CH₃⁸⁺ as a long rectangle, lowest π state: a lower bound from the local energy of a combination of Slater functions

An electron moves around these fixed nuclei, with positions (x, y, z) in bohr:
  1: charge 6 at (0.011, 0.005, 0)
  2: charge 1 at (0.011, −0.595, 0)
  3: charge 1 at (−1.189, 0.005, 0)
  4: charge 1 at (−1.189, −0.595, 0)
E is the lowest level that is odd in z. In atomic units, without the constant repulsion between the nuclei, H = −∇²/2 + V, where V is the sum over the nuclei of −(charge)/(distance from the nucleus). The lowest such state is χ = z times a positive function, as it has no nodes beyond those that its symmetry forces. Since ∇²χ = 0, ∇²(χf) = χΔf, where Δf = ∇²f + 2∇χ·∇f/χ.
A variational calculation with many Gaussians gives E ≈ −7.157 (computed). The task is to prove a lower bound without a basis set.

Terms that are alike share a coefficient, and are written as sums:
  Σ is over all the nuclei
  Σ_A is over nucleus 1
  Σ_B is over nucleus 2
  Σ_C is over nucleus 3
  Σ_D is over nucleus 4
  Σ_K is over the pair (1, 2), 0.60 apart
  Σ_L is over the pair (3, 4), 0.60 apart
  Σ_M is over the pair (1, 3), 1.2 apart
  Σ_N is over the pair (2, 4), 1.2 apart
  Σ_O is over the pair (1, 4), 1.3 apart
  Σ_P is over the pair (2, 3), 1.3 apart
Inside a sum, a is the electron's distance from the first nucleus and b from the second. So |∇a| = 1 and Δa = 4/a, and c = ∇a·∇b is the cosine of the angle between the directions to the two nuclei. Also r² = x² + y² + z².

For a positive function P, which may have cusps but no kink across a surface, the local energy of φ = χP is
  W = Hφ/φ = V − ΔP/(2P).
For any state ψ of this symmetry, integration by parts gives ⟨ψ|H − W|ψ⟩ = ∫|∇ψ − ψ∇φ/φ|²/2 ≥ 0, so E ≥ inf W (Barta's inequality). If P is a linear combination of fixed functions, W ≥ a given bound is one linear constraint on the coefficients for each point, so the best bound comes from linear programs, and needs no integrals. Only a few constraints are active. Adding a multiple of f to P changes W at the rate ((V − W)f − Δf/2)/P. The sum of these rates, weighted by the active constraints' Lagrange multipliers, is the rate at which the best bound starts to change, so it gives the coefficient's sign. The exception is an f that outgrows P far away, as a negative coefficient would then make P negative. Limits are for ε → 0⁺. Where W diverges, the constraint is that its leading coefficient is not negative, and the rates are those of that coefficient. The rates use the printed coefficients. Multipliers and optimized values are only computed. The multipliers add up to 1, apart from those where W diverges, and negligible ones are left out. “Proved” means that P > 0 and W ≥ the bound were verified for all configurations by interval arithmetic on boxes, with 1/r as a coordinate far away, and with each pole bounded through its coefficient. Proved bounds are rounded down, and the gaps and their percentages come from the bounds and E as printed.

Far away, W tends to −k²/2 if P falls off as exp(−kr), so the bound can only approach E if k ≤ √(−2E) ≈ 3.78. Start with equal orbitals on all the nuclei, P = Σ(exp(−3.5a)). At a nucleus, W has a pole with coefficient 7/P minus the charge. For one nucleus of each kind:
  nucleus 1: P ≈ 1.147, coefficient 0.103
  nucleus 2: P ≈ 1.147, coefficient 5.103
  nucleus 3: P ≈ 1.147, coefficient 5.103
  nucleus 4: P ≈ 1.147, coefficient 5.103
No pole is negative, and E ≥ −12.5 is proved, which leaves a gap of 5.3 to the computed E. W is lowest at (−0.02, −0.13, 0), 0.14 from nucleus 1, which is constraint (1).

Each new term comes from a scan of simple ones, with exponents and constants sized from the variational calculation. Every candidate in turn is added, with all the coefficients roughly optimized, and is set aside if that fails or makes them very large. One of the rest is picked by how close its bound comes to the computed E, with a penalty for a long formula. The other candidates shown are sampled afterwards, favouring those that gain, but leaving out any that beat it or nearly tie. Pairs of the candidates shown are tried too, though some may be skipped. A pair is kept only if it looks clearly better than those tried that include the term picked and have no tiny coefficient. The search also tries dropping a term that it added earlier. These tries are reported only when they are adopted.

Round 1. About 200 candidates are tried for a term βf, including these:
  f = Σ_M(exp(−1.75a − 3.5b)), Δf = Σ_M((−7/a − 14/b + 3.0625(5 + 4c)) exp(−1.75a − 3.5b)).
  f = y exp(−6√(1 + r²)), Δf = (36r²y/(1 + r²) + 6r²y/((1 + r²)√(1 + r²)) − 42y/√(1 + r²)) exp(−6√(1 + r²)).
  f = Σ_N((a + b) exp(−1.75a − 1.75b)), Δf = Σ_N((4/a − 7(a + b)/a + 4/b − 7(a + b)/b − 7(1 + c) + 6.125(1 + c)(a + b)) exp(−1.75a − 1.75b)). It outgrows P far away, so β ≥ 0.
  f = Σ_M(exp(−3.5a)/(2 + b)), Δf = Σ_M((−14/(a(2 + b)) + 12.25/(2 + b) − 4/(b(2 + b)²) + 7c/(2 + b)² + 2/(2 + b)³) exp(−3.5a)).
  f = Σ_L((a + b) exp(−1.75a − 1.75b)), Δf = Σ_L((4/a − 7(a + b)/a + 4/b − 7(a + b)/b − 7(1 + c) + 6.125(1 + c)(a + b)) exp(−1.75a − 1.75b)). It outgrows P far away, so β ≥ 0.
  f = Σ_P(a² exp(−3.5b)), Δf = Σ_P((10 − 14a²/b + 12.25a² − 14ac) exp(−3.5b)). It outgrows P far away, so β ≥ 0.
  f = Σ_K((a − b)² exp(−1.75a − 1.75b)), Δf = Σ_K((8(a − b)/a − 7(a − b)²/a − 8(a − b)/b − 7(a − b)²/b + 4(1 − c) + 6.125(1 + c)(a − b)²) exp(−1.75a − 1.75b)).
With all the coefficients optimized again:
  f | rate at (1) | best β | bound
  Σ_M(exp(−1.75a − 3.5b)) | −0.16 | −1.5 | −12.3
  y exp(−6√(1 + r²)) | 0.0052 | 170 | −11.8
  Σ_N((a + b) exp(−1.75a − 1.75b)) | −2.9 | no gain (meaning under about 1% of what is left to gain)
  Σ_M(exp(−3.5a)/(2 + b)) | 2.4 | 24 | −8.2
  Σ_L((a + b) exp(−1.75a − 1.75b)) | −1.4 | no gain
  Σ_P(a² exp(−3.5b)) | −0.25 | no gain
  Σ_K((a − b)² exp(−1.75a − 1.75b)) | 1.0 | 0.32 | −12.3
Keep Σ_M(exp(−3.5a)/(2 + b)), so that P = Σ(exp(−3.5a)) + β Σ_M(exp(−3.5a)/(2 + b)).
With β = 20, E ≥ −8.22 is proved, which leaves a gap of 1.1.
At the optimum, the active constraint is:
  (1) (−0.5, −0.5, 0), 0.52 from nucleus 2: multiplier 1

Round 2. About 200 candidates are tried for a term γf, including these:
  f = Σ_A(a exp(−3.5a)), Δf = Σ_A((4/a − 21 + 12.25a) exp(−3.5a)). It outgrows P far away, so γ ≥ 0.
  f = Σ_N((b − a) exp(−3.5b)), Δf = Σ_N((−4/a + 4/b − 21 + 14a/b − 12.25a + 12.25b + 7c) exp(−3.5b)).
  f = Σ_K((a − b)² exp(−1.75a − 1.75b)).
  f = Σ_N(a² exp(−3.5b)), Δf = Σ_N((10 − 14a²/b + 12.25a² − 14ac) exp(−3.5b)). It outgrows P far away, so γ ≥ 0.
  f = Σ_P(exp(−2.8a − 0.7b)), Δf = Σ_P((−11.2/a − 2.8/b + 0.49(17 + 8c)) exp(−2.8a − 0.7b)).
  f = Σ_P(b exp(−3.5a)), Δf = Σ_P((4/b − 14b/a + 12.25b − 7c) exp(−3.5a)). It outgrows P far away, so γ ≥ 0.
  f = Σ_B(a exp(−6a)), Δf = Σ_B((4/a − 36 + 36a) exp(−6a)).
With all the coefficients optimized again:
  f | rate at (1) | best γ | bound
  Σ_A(a exp(−3.5a)) | −0.0074 | no gain
  Σ_N((b − a) exp(−3.5b)) | 0.71 | 0.63 | −7.95
  Σ_K((a − b)² exp(−1.75a − 1.75b)) | −0.043 | −4.5 | −7.86
  Σ_N(a² exp(−3.5b)) | −0.80 | no gain
  Σ_P(exp(−2.8a − 0.7b)) | 0.71 | 0.66 | −7.96
  Σ_P(b exp(−3.5a)) | −0.56 | no gain
  Σ_B(a exp(−6a)) | 0.11 | 2.4 | −8.13
Keep Σ_K((a − b)² exp(−1.75a − 1.75b)), so that P = Σ(exp(−3.5a)) + β Σ_M(exp(−3.5a)/(2 + b)) + γ Σ_K((a − b)² exp(−1.75a − 1.75b)).
With γ = −4.5 and β = 10, E ≥ −7.87 is proved, which leaves a gap of 0.71.
At the optimum, the active constraints are:
  (1) (−0.56, −0.31, 0.47), 0.79 from nucleus 2: multiplier 0.88
  (2) (−0.4, −0.9, 0), 0.51 from nucleus 2: multiplier 0.12

Round 3. About 200 candidates are tried for a term δf, including these:
  f = Σ_D(a exp(−3.5a)), Δf = Σ_D((4/a − 21 + 12.25a) exp(−3.5a)). It outgrows P far away, so δ ≥ 0.
  f = Σ_N(b² exp(−3.5a)), Δf = Σ_N((10 − 14b²/a + 12.25b² − 14bc) exp(−3.5a)). It outgrows P far away, so δ ≥ 0.
  f = Σ_M(b exp(−3.5a)), Δf = Σ_M((4/b − 14b/a + 12.25b − 7c) exp(−3.5a)). It outgrows P far away, so δ ≥ 0.
  f = Σ_O((a − b)² exp(−1.75a − 1.75b)), Δf = Σ_O((8(a − b)/a − 7(a − b)²/a − 8(a − b)/b − 7(a − b)²/b + 4(1 − c) + 6.125(1 + c)(a − b)²) exp(−1.75a − 1.75b)).
  f = Σ_P(exp(−1.75a − 1.75b)), Δf = Σ_P((−7/a − 7/b + 6.125(1 + c)) exp(−1.75a − 1.75b)).
With all the coefficients optimized again:
  f | rates at (1), (2) | weighted sum | best δ | bound
  Σ_D(a exp(−3.5a)) | 0.035, 0.20 | 0.055 | 0.41 | −7.86
  Σ_N(b² exp(−3.5a)) | −0.84, −2.5 | −1.0 | no gain
  Σ_M(b exp(−3.5a)) | −0.43, −0.19 | −0.40 | no gain
  Σ_O((a − b)² exp(−1.75a − 1.75b)) | −0.35, −0.27 | −0.34 | −2.9 | −7.61
  Σ_P(exp(−1.75a − 1.75b)) | 0.43, 0.83 | 0.48 | 3.4 | −7.58
Keep Σ_P(exp(−1.75a − 1.75b)), so that P = Σ(exp(−3.5a)) + β Σ_M(exp(−3.5a)/(2 + b)) + γ Σ_K((a − b)² exp(−1.75a − 1.75b)) + δ Σ_P(exp(−1.75a − 1.75b)).
With δ = 3, γ = −4.6 and β = 26, E ≥ −7.58 is proved, which leaves a gap of 0.42.
At the optimum, the active constraints are:
  (1) (−0.1, 0, 0.9), 0.91 from nucleus 1: multiplier 0.97
  (2) (0.3, −0.8, 0), 0.35 from nucleus 2: multiplier 0.03

Round 4. So far k = 3.5. Try other values in P = Σ(exp(−ka)) + β Σ_M(exp(−ka)/(2 + b)) + γ Σ_K((a − b)² exp(−0.5ka − 0.5kb)) + δ Σ_P(exp(−0.5ka − 0.5kb)), optimizing the coefficients for each:
  k = 2.7: −13.17
  k = 3: −9.35
  k = 3.2: −7.92
  k = 3.5: −7.58
  k = 3.7: −7.93
So k stays at 3.5.

Round 5. About 200 candidates are tried for a term ηf, including these:
  f = Σ_K(exp(−2.8a − 0.7b)), Δf = Σ_K((−11.2/a − 2.8/b + 0.49(17 + 8c)) exp(−2.8a − 0.7b)).
  f = Σ_O((b² − a²) exp(−6b)), Δf = Σ_O((24a²/b − 48b − 36a² + 24ac + 36b²) exp(−6b)).
  f = Σ_P(b² exp(−3.5a)), Δf = Σ_P((10 − 14b²/a + 12.25b² − 14bc) exp(−3.5a)). It outgrows P far away, so η ≥ 0.
  f = Σ_L(exp(−1.75a − 1.75b)), Δf = Σ_L((−7/a − 7/b + 6.125(1 + c)) exp(−1.75a − 1.75b)).
With all the coefficients optimized again:
  f | rates at (1), (2) | weighted sum | best η | bound
  Σ_K(exp(−2.8a − 0.7b)) | 0.030, 0.13 | 0.033 | 76 | −7.43
  Σ_O((b² − a²) exp(−6b)) | −0.0011, −0.0014 | −0.0011 | no gain
  Σ_P(b² exp(−3.5a)) | −0.13, 16 | 0.35 | 0.12 | −7.57
  Σ_L(exp(−1.75a − 1.75b)) | −0.033, −0.029 | −0.033 | −1.4 | −7.54
Keep Σ_K(exp(−2.8a − 0.7b)), so that P = Σ(exp(−3.5a)) + β Σ_M(exp(−3.5a)/(2 + b)) + γ Σ_K((a − b)² exp(−1.75a − 1.75b)) + δ Σ_P(exp(−1.75a − 1.75b)) + η Σ_K(exp(−2.8a − 0.7b)).
With η = 80, δ = 60, γ = −3 and β = 290, E ≥ −7.44 is proved, which leaves a gap of 0.28.

Round 6. The term Σ_K((a − b)² exp(−1.75a − 1.75b)) now adds little, as the others alone can reach −7.436.
Drop it, so that P = Σ(exp(−3.5a)) + β Σ_M(exp(−3.5a)/(2 + b)) + δ Σ_P(exp(−1.75a − 1.75b)) + η Σ_K(exp(−2.8a − 0.7b)).
With η = 80, δ = 60 and β = 290, E ≥ −7.44 is proved, which leaves a gap of 0.28.
At the optimum, the active constraints are:
  (1) (−0.3, 0.1, 0.8), 0.86 from nucleus 1: multiplier 0.997
  (2) (−1.06, −0.57, 0), 0.13 from nucleus 4: multiplier 0.003

Round 7. About 200 candidates are tried for a term γf, including these:
  f = Σ_K((a + b) exp(−1.75a − 1.75b)), Δf = Σ_K((4/a − 7(a + b)/a + 4/b − 7(a + b)/b − 7(1 + c) + 6.125(1 + c)(a + b)) exp(−1.75a − 1.75b)). It outgrows P far away, so γ ≥ 0.
  f = Σ_O(exp(−3.5a − 1.75b)), Δf = Σ_O((−14/a − 7/b + 3.0625(5 + 4c)) exp(−3.5a − 1.75b)).
  f = Σ_K(a² exp(−3.5b)), Δf = Σ_K((10 − 14a²/b + 12.25a² − 14ac) exp(−3.5b)). It outgrows P far away, so γ ≥ 0.
  f = Σ_A(a exp(−3.5a)). It outgrows P far away, so γ ≥ 0.
  f = Σ_M(b exp(−3.5a)). It outgrows P far away, so γ ≥ 0.
  f = Σ_C(a² exp(−6a)), Δf = Σ_C((10 − 48a + 36a²) exp(−6a)).
  f = Σ_L((a + b) exp(−1.75a − 1.75b)). It outgrows P far away, so γ ≥ 0.
With all the coefficients optimized again:
  f | rates at (1), (2) | weighted sum | best γ | bound
  Σ_K((a + b) exp(−1.75a − 1.75b)) | 0.0056, −0.036 | 0.0055 | 11 | −7.376
  Σ_O(exp(−3.5a − 1.75b)) | −0.00058, 0.037 | −0.00047 | −24 | −7.423
  Σ_K(a² exp(−3.5b)) | −0.0029, −0.029 | −0.0030 | no gain
  Σ_A(a exp(−3.5a)) | 0.0065, −0.016 | 0.0064 | 18 | −7.345
  Σ_M(b exp(−3.5a)) | −0.0022, −0.015 | −0.0022 | no gain
  Σ_C(a² exp(−6a)) | −0.00042, 0.00081 | −0.00042 | −20 | −7.428
  Σ_L((a + b) exp(−1.75a − 1.75b)) | −0.0031, 0.024 | −0.0030 | no gain
Keep Σ_A(a exp(−3.5a)), so that P = Σ(exp(−3.5a)) + β Σ_M(exp(−3.5a)/(2 + b)) + δ Σ_P(exp(−1.75a − 1.75b)) + η Σ_K(exp(−2.8a − 0.7b)) + γ Σ_A(a exp(−3.5a)).
With γ = 18, η = 70, δ = 50 and β = 254, E ≥ −7.351 is proved, which leaves a gap of 0.19.

In all, P = Σ(exp(−3.5a)) + 254 Σ_M(exp(−3.5a)/(2 + b)) + 50 Σ_P(exp(−1.75a − 1.75b)) + 70 Σ_K(exp(−2.8a − 0.7b)) + 18 Σ_A(a exp(−3.5a))
gives E ≥ −7.351. The gap is 2.7% of the binding energy, −E.